12 repelling beads joined by 20 springs

Classical beads a to l move in three dimensions. Each of the springs ab, ae, ak, bc, bl, cd, ci, cl, de, dl, ef, fg, fj, fk, gh, gk, hi, hl, ij, jk has the energy r²/2, and each of the 66 pairs of beads adds 1/r, r being their distance. Springs can cross. Enclose the lowest energy E₀.

Bounds are rounded outwards (lower ones down, upper ones up), the best c down, and energies in other dimensions up. Unless stated otherwise, gaps come from the printed bounds.

For any w > 0, 1/r ≥ m(w) − wr²/2 with m = (3/2)w^(1/3), and equality at w = 1/r³. Giving each pair a weight w leaves Σ m(w) plus a quadratic form in the positions, with the matrix Ω = L − L(w), where L is the springs' graph Laplacian and L(w) that of the weights. So Ω ⪰ 0 proves E₀ ≥ Σ m(w).

Equal weights. The degrees are 3, 3, 4, 3, 3, 4, 3, 3, 3, 3, 4, 4, and det(λ − L) = λ(λ − 1)(λ − 3)(λ − 4)²(λ − 5)(λ² − 7λ + 8)(λ² − 8λ + 13)². Its lowest nonzero root, 1, must cover the eigenvalue 12w of L(w), so w = 0.08333 (rounded down) and E₀ ≥ 43.24.

Paths. There are 20, 30, 16 pairs at graph distances D = 1, 2, 3. Try w = c/D³. By Cauchy–Schwarz a pair's r² is at most D times the sum of r² along a shortest path, so it loads each spring there by c/D², shared equally among such paths. The loads, divided by c, are
ab ak ci de ef gh hl ij: 1 + 4/4 + 4/9 = 2.4444
ae hi: 1 + 3/4 + 1/9 = 1.8611
bc bl cd dl fg fj gk jk: 1 + (5/2)/4 + (3/2)/9 = 1.7917
cl fk: 1 + 1/4 + 1/9 = 1.3611
Loads up to 1 keep Ω ⪰ 0, so c ≈ 0.4091. The unrounded c gives m ≈ 1.1135, 0.5568, 0.3712 and E₀ ≥ 44.91. Testing Ω directly allows c = 0.5413, for 49.30.

Free weights. E is convex in the Gram matrix of the beads, so its minimum in 11 dimensions is easy to find, and its unrounded distances give the best w, here rounded down.
pairs | D | r | w | m | r in 3D
ab de gh ij | 1 | 1.485 | 0.305 | 1.0097 | 1.48
ae hi | 1 | 1.269 | 0.489 | 1.1818 | 1.20
ak ci ef hl | 1 | 1.497 | 0.298 | 1.0019 | 1.50
bc bl cd dl fg fj gk jk | 1 | 1.242 | 0.521 | 1.2070 | 1.03–1.52
cl fk | 1 | 0.991 | 1.02 | 1.5099 | 0.89
ac al ce el fh fi hk ik | 2 | 2.211 | 0.0925 | 0.6784 | 2.19–2.42
ad be gi hj | 2 | 2.047 | 0.116 | 0.7315 | 1.96
af ch ek il | 2 | 1.870 | 0.152 | 0.8005 | 1.82
ag aj bh bi dh di eg ej | 2 | 2.257 | 0.0869 | 0.6644 | 2.17–2.53
bd gj | 2 | 1.563 | 0.261 | 0.9586 | 1.39
bk cj df gl | 2 | 2.556 | 0.0598 | 0.5866 | 2.56
ah ai eh ei | 3 | 2.528 | 0.0618 | 0.5930 | 2.54–2.81
bf cg dk jl | 3 | 2.843 | 0.0435 | 0.5275 | 2.79
bg bj dg dj | 3 | 2.857 | 0.0428 | 0.5247 | 2.71–3.05
cf ck fl kl | 3 | 2.798 | 0.0456 | 0.5359 | 2.75–2.89
Ω has the diagonal 1.158, 0.913, 1.109, 0.913, 1.158, 1.109, 0.913, 1.158, 1.158, 0.913, 1.109, 1.109, and exact elimination finds only the positive pivots 1.16, 0.496, 0.740, 0.624, 0.416, 0.212, 0.367, 0.02, 0.08, 0.01, 0.002. So E₀ ≥ 52.94. Weights of 14 digits (0.02 s) give 52.97, and with the best of 150 descents in 3D,
52.97 ≤ E₀ ≤ 53.54.

Relative to the upper bound, the gap is 19% with equal weights, 16% with paths, 7.9% with the best c and 1.1% with free weights. The relaxed optimum spans 4 dimensions (numerically), with Σx² = 12.9, 6.95, 2.52, 2.52 along its principal axes. The trial has Σx² = 12.9, 8.43, 4.16. Of the gap, from unrounded values, 5.5% is the quadratic form Ω, and the tangents lose 94.5%, led by the rows of bc (65.7%), ag (7.1%) and cl (6.1%). The best energies found in 1D (70.62) and in 2D (55.95) obey the same bound.